58 particles with the Gaussian core exp(−4r²) in a periodic 2D cell

58 identical classical particles lie in a periodic cell of area 58, which is a 60° rhombus. They and their images interact by v(r) = exp(−4r²). Enclose e₀, the least value of the energy per particle e.

Bounds, including those on the frustration, are rounded outwards (lower ones down, upper ones up). Gaps come from the printed bounds.

The edges are 8.184, 8.184, and the wave exp(2πik·x) with indices (n₁ n₂) has k² = q/50.229, where q = n₁² + n₂² − n₁n₂. Take Ewald's split v = s + w with s = v and w = 0, as this Gaussian is narrow, and let a hat denote the Fourier transform. Then e = b + ½ Σ s(r) + ½ Σ m ŵ(k). The first sum is over a particle's partners and images, averaged over particles, and the second over k ≠ 0, with m = |Σ exp(2πik·x)|²/3364. The constant is b = [ŵ(0) − w(0)]/2 = 0. Both sums are nonnegative, so e₀ ≥ 0.

A Bravais lattice fits if its reciprocal basis has integer indices with determinant ±58. The best found are:
basis | q | first three r (partners) | ½ Σ s | e, at most
(8 6) (1 8) | 52, 57 | 1.017 (2), 1.065 (2), 1.155 (2) | 0.031414 | 0.03142
(5 −3) (6 8) | 49, 52 | 0.988 (2), 1.017 (2), 1.346 (2) | 0.036964 | 0.03697
(1 7) (9 5) | 43, 61 | 0.925 (2), 1.102 (2), 1.293 (2) | 0.04164 | 0.0417
(7 5) (1 9) | 39, 73 | 0.881 (2), 1.206 (2), 1.23 (2) | 0.05015 | 0.0502
The best of 304 numerical descents is lower by 0.00033. A particle's nearest partners average 0.1 at 0.93, 0.21 at 0.97, 0.21 at 1.01–1.02, 5.07 at 1.04–1.13, 0.21 at 1.16 and 0.21 at 1.22, and its verified energy gives e₀ ≤ 0.03109.

Following Delsarte and Yudin, move a function g(x) = Σ g_k cos(2πk·x)/58 from the first sum to the second. Both stay nonnegative if g lies below s summed over images and g_k ≥ −ŵ(k), and the bound rises by [g₀ − g(0)]/2. Linear programs find g, and Taylor bounds on boxes prove the inequality. Gaps are relative to the 0.0311 between b and the upper bound. The relaxed (dual) optimum can give an unused wave an impossible m ≤ −0.002, and the first with k² < 5.5 is named.
q up to | waves | lower bound | gap | violated | seconds
16 | 60 | 0.0046 | 85% | m(5 3) = −0.23 | 0.2
31 | 120 | 0.02300 | 26% | m(6 6) = −0.26 | 0.3
52 | 198 | 0.02886 | 7.2% | m(9 8) = −0.094 | 0.2
112 | 420 | 0.02946 | 5.2% | m(12 9) = −0.18 | 0.6
163 | 594 | 0.02970 | 4.5% | m(15 8) = −0.012 | 1.0
252 | 924 | 0.02971 | 4.4% | m(16 16) = −0.014 | 1.3
So 0.02971 ≤ e₀ ≤ 0.03109.

Some waves of the best certificate, with m averaged over those related by symmetry (uncertified; 0 means zero within the solvers' tolerance):
indices | number | q | k | g_k | m, relaxed | m, trial
(1 1) | 6 | 1 | 0.141 | 0.265 | 0 | 3×10⁻⁶
(2 1) | 6 | 3 | 0.244 | 0.231 | 0 | 2×10⁻⁶
(2 2) | 6 | 4 | 0.282 | 0.215 | 0 | 2×10⁻⁵
(6 6) | 6 | 36 | 0.847 | 0.0109 | 0 | 7×10⁻⁵
(7 4) | 12 | 37 | 0.858 | 0.00894 | 0 | 0.0002
(7 5) | 12 | 39 | 0.881 | 0.00693 | 0 | 0.00034
(7 6) | 12 | 43 | 0.925 | 0.00389 | 0 | 0.0014
(8 4) | 6 | 48 | 0.978 | 0.0010 | 0 | 0.0079
(7 7) | 6 | 49 | 0.988 | 0.0012 | 0 | 5×10⁻⁵
(8 5) | 12 | 49 | 0.988 | 0.00085 | 0 | 0.0074
(8 6) | 12 | 52 | 1.017 | 0.00038 | 0 | 0.0057
(8 7) | 12 | 57 | 1.065 | 0 | 0.39 | 0.41
(9 5) | 12 | 61 | 1.102 | 0 | 0.056 | 0.0072
(9 6) | 12 | 63 | 1.120 | 7.2×10⁻⁵ | 0 | 0.0060
(8 8) | 6 | 64 | 1.129 | 0 | 0.10 | 0.012
(9 7) | 12 | 67 | 1.155 | 0.00022 | 0 | 0.012
(9 8) | 12 | 73 | 1.206 | 0.00045 | 0 | 0.014
(10 5) | 6 | 75 | 1.222 | 0.0011 | 0 | 0.0033
(10 6) | 12 | 76 | 1.230 | 0.0011 | 0 | 0.0024
(10 7) | 12 | 79 | 1.254 | 0.0011 | 0 | 0.0040
Over all waves, and from unrounded values, the trial's ½ Σ (ŵ + g_k) m is 43% of the gap, with 3% from (9 8), and its pairs' s − g is the rest.

The infinite triangular crystal has e = 0.02960. This cell provably frustrates it, by between 0.00011 and 0.0015 per particle.